Moment hierarchy for a compass-type model on the face-centred cubic lattice, K = (1, 1)

Spins 1/2 with Pauli matrices σ = (X, Y, Z) sit on the infinite face-centred cubic lattice. Its 3D cell has two sites (A1, A2), and A1(1,0,0) is A1 shifted by (1,0,0) cells. Each cell's twelve bonds form two symmetry classes:
class 1, K₁ = 1: x-bonds A1–A1(1,0,0), A2–A2(0,1,0); y-bonds A1–A1(0,1,0), A2–A2(1,0,0) (making sheets)
class 2, K₂ = 1: z-bonds A1–A2, A1–A2(−1,0,0), A1–A2(0,−1,0), A1–A2(0,0,−1), A1–A2(−1,−1,0), A1–A2(−1,0,−1), A1–A2(0,−1,−1), A1–A2(−1,−1,−1) (making a connected net)
H = Σ K σᵞᵢσᵞⱼ counts each bond once. Here γ is the bond's own axis. Bound the ground-state energy per site, e.

Bounds and proved ranges are rounded outwards (lower ends down, upper ends up). Gaps and percentages come from the printed numbers.

Let k₁, k₂ be the means of ⟨σᵞσᵞ⟩ over each class. Then e = 2k₁ + 4k₂. A symmetry that permutes the bonds' axes permutes X, Y and Z with them, by a rotation that includes time reversal if the permutation is odd. Squares give a first bound. Products are symmetrized, so that anticommuting strings cancel, and a string outside H is bounded by ±1.
Call A1 site 0 and A1(1,0,0), A1(−1,0,0), A1(0,1,0), A1(0,−1,0), A2, A2(−1,0,0), A2(0,−1,0), A2(0,0,−1), A2(−1,−1,0), A2(−1,0,−1), A2(0,−1,−1), A2(−1,−1,−1) sites 1 to 12, with T₁ = X₀X₁+X₀X₂+Y₀Y₃+Y₀Y₄ and T₂ = Z₀Z₅+Z₀Z₆+Z₀Z₇+Z₀Z₈+Z₀Z₉+Z₀Z₁₀+Z₀Z₁₁+Z₀Z₁₂. For V = 8.5 + T₁ + T₂,
  0 ≤ V² = 72.25 + 17T₁ + 17T₂ + T₁² + 2T₁T₂ + T₂².
On average T₁ = 4k₁, T₂ = 8k₂, T₁² ≤ 8, T₁T₂ = 0 and T₂² ≤ 64, so 68k₁ + 136k₂ ≥ −144.25.
Multiplying by 1/34 gives e ≥ −4.2427.

Any state bounds e from above. These repeat a unit along the given cell vectors, perhaps with commuting or disjoint gates on top, so that interval arithmetic can evaluate them on the infinite lattice.
optimized unit | repeated by | e ≤
two unentangled spins | (1,0,0) (0,1,0) (0,0,1) | −4 + 10⁻⁶
two spins with 12 commuting gates exp(−iθSᶻSᶻ), one a bond, in local axes | (1,0,0) (0,1,0) (0,0,1) | −4.0621
one 16-site cluster | (2,0,−1) (1,1,1) (0,2,−1) | −4.0312
one 16-site cluster joined by four 4-site gates | (2,0,−1) (1,1,1) (0,2,−1) | −4.0429

The matrix ⟨P†Q⟩ over any list of operators is positive semidefinite in every state. A ground state averaged over symmetries keeps its energy, so entries can be equated under translations and 32 point operations, and many vanish or coincide by spin symmetries and time reversal. Optimizing over the remaining entries, or moments, is a semidefinite program, whose dual certificate is verified in interval arithmetic. The list is centred on A1, with 1 included, and reach is the sum of an operator's sites' distances from the centre, in bonds. For example, with A1, A1(1,0,0), A1(0,1,0), A2 as sites 0 to 3, the matrix's real part includes
P \ Q | X₀ | X₁ | iY₀Z₃ | iZ₀Y₂
X₀ | 1 | k₁ | −k₂ | k₁
X₁ | k₁ | 1 | 0 | 0
iY₀Z₃ | −k₂ | 0 | 1 | 0
iZ₀Y₂ | k₁ | 0 | 0 | 1

rung | operators added (how many) | moments | e ≥ | relative gap to −4.0621 | uncertified k₁, k₂ | seconds
1 | X, Y, Z to reach 1 (39); H's own bond strings to reach 1 (12) | 13 | −4.2427 | 4.4% | −0.24, −0.94 | <0.1
2 | X, Y, Z to reach 2 (165); H's own bond strings to reach 3 (120) | 198 | −4.2427 | 4.4% | −0.24, −0.94 | 0.2
3 | other Pauli strings on bonds to reach 2 (288) | 383 | −4.0717 | 0.24% | −0.07, −0.98 | 0.5
4 | products of spins two steps apart to reach 2 (756) | 1359 | −4.0654 | 0.081% | −0.07, −0.98 | 4
5 | X, Y, Z to reach 3 (441); other Pauli strings on bonds to reach 4 (1728); three-spin products to reach 2 (1782) | 4335 | −4.0630 | 0.022% | −0.06, −0.98 | 67
Three-spin products live on connected triples.

Starting from rung 4's −4.0654, each group of operators is either dropped or extended by one shell, and the extensions' gains were used to choose rung 5:
operators | e ≥ if dropped | next reach (how many) | moments | e ≥ if extended
X, Y, Z | −4.0695 | 3 (441) | 1424 | −4.0650
H's own bond strings | −4.0707 | 4 (216) | 1866 | −4.0654
other Pauli strings on bonds | −4.0722 | 3 (960) | 2296 | −4.0649
products of spins two steps apart | −4.0717 | not run | – | –
three-spin products | absent | 2 (1782) | 1359 | −4.0632
Dropping other Pauli strings on bonds costs most, 0.0068 or 206% of that rung's gap. Of the extensions that were run, that of three-spin products gains most, 0.0022 or 67% of that rung's gap.

Rung 5 raises the −4.2427 worked out above to −4.0630, with a separate certificate that isn't printed. So −4.0630 ≤ e ≤ −4.0621. Minimizing and maximizing a mean under rung 4 and e ≤ −4.0621 bounds it too.
symmetry-averaged mean | rung 5, uncertified | best trial state | proved range
k₁ | −0.063 | −0.062 | −0.084 to −0.051
k₂ | −0.984 | −0.985 | −0.990 to −0.973

At other values of K₂, rung 4 and a state with commuting gates, its repeating unit and angles chosen afresh for each row, give these bounds, beside the rung's uncertified means:
K₂ | e ≥ | e ≤ | relative gap | k₁ | k₂
0.25 | −1.3637 | −1.2286 | 11% | −0.49 | −0.38
0.5 | −2.1412 | −2.1221 | 0.90% | −0.15 | −0.92
0.75 | −3.0892 | −3.0824 | 0.22% | −0.09 | −0.97
1.25 | −5.0518 | −5.0498 | 0.040% | −0.05 | −0.99
1.5 | −6.0429 | −6.0415 | 0.023% | −0.04 | −0.99
2 | −8.0319 | −8.0312 | 0.0087% | −0.03 | −1.00